Anticommutation bounds for the Kitaev model on a cube

With Pauli matrices X, Y, Z on 8 sites, H is the sum of
−2XᵢXⱼ on i–j = 1–2, 3–8, 4–5, 6–7
−YᵢYⱼ on i–j = 1–6, 2–7, 3–4, 5–8
−3ZᵢZⱼ on i–j = 1–4, 2–3, 5–6, 7–8
Bound its lowest eigenvalue E₀.

Bounds are rounded outwards (lower ones down, upper ones up). Percentages come from the printed bounds.

The 12 terms alone give E₀ ≥ −4×2 − 4×1 − 4×3 = −24. If strings P anticommute in pairs, (Σ cP)² = Σ c². Split H into such groups, and add up their minima:
  −2X₁X₂ − Y₁Y₆ − 3Z₁Z₄ ≥ −√14
  −2X₃X₈ − Y₃Y₄ − 3Z₂Z₃ ≥ −√14
  −2X₄X₅ − Y₅Y₈ − 3Z₅Z₆ ≥ −√14
  −2X₆X₇ − Y₂Y₇ − 3Z₇Z₈ ≥ −√14
So E₀ ≥ −4×√14 ≥ −14.967.

From above, take a stabilizer state with Z₁Z₄ = Z₂Z₃ = Z₅Z₆ = Z₇Z₈ = +1. The other 8 terms average 0, as each anticommutes with one of these (X₁X₂ with Z₁Z₄, X₃X₈ with Z₂Z₃, X₄X₅ with Z₁Z₄, X₆X₇ with Z₅Z₆, Y₁Y₆ with Z₁Z₄, Y₂Y₇ with Z₂Z₃, Y₃Y₄ with Z₁Z₄, Y₅Y₈ with Z₅Z₆). So E₀ ≤ −4×3 = −12.

Diagonalization certifies −14.78964 ≤ E₀ ≤ −14.78963. Relative to that upper bound, the groups are 1.2% off and the stabilizer state 19%. A moment bound minimizes ⟨H⟩ requiring only ⟨O†O⟩ ≥ 0, for O in the span of 1 and:
  the 24 single Paulis (3 moments after symmetry): no gain over −24
  the 12 terms, knowing only which anticommute (Lovász): E₀ ≥ −14.967, 1.2% off
  the terms, with their true products (13 moments): E₀ ≥ −14.967, 1.2% off
  + all strings on a site or bond (30 moments): E₀ ≥ −14.967, 1.2% off
  + products of touching terms (49 moments): E₀ ≥ −14.78964, <0.001% off
  + products of any two terms (90 moments, 0.2 s): E₀ ≥ −14.78964, <0.001% off

Uncertified means of each type of term:
term | Lovász | last relaxation | a ground state
XX | 0.535 | 0.463 | 0.463
YY | 0.267 | 0.368 | 0.368
ZZ | 0.802 | 0.801 | 0.801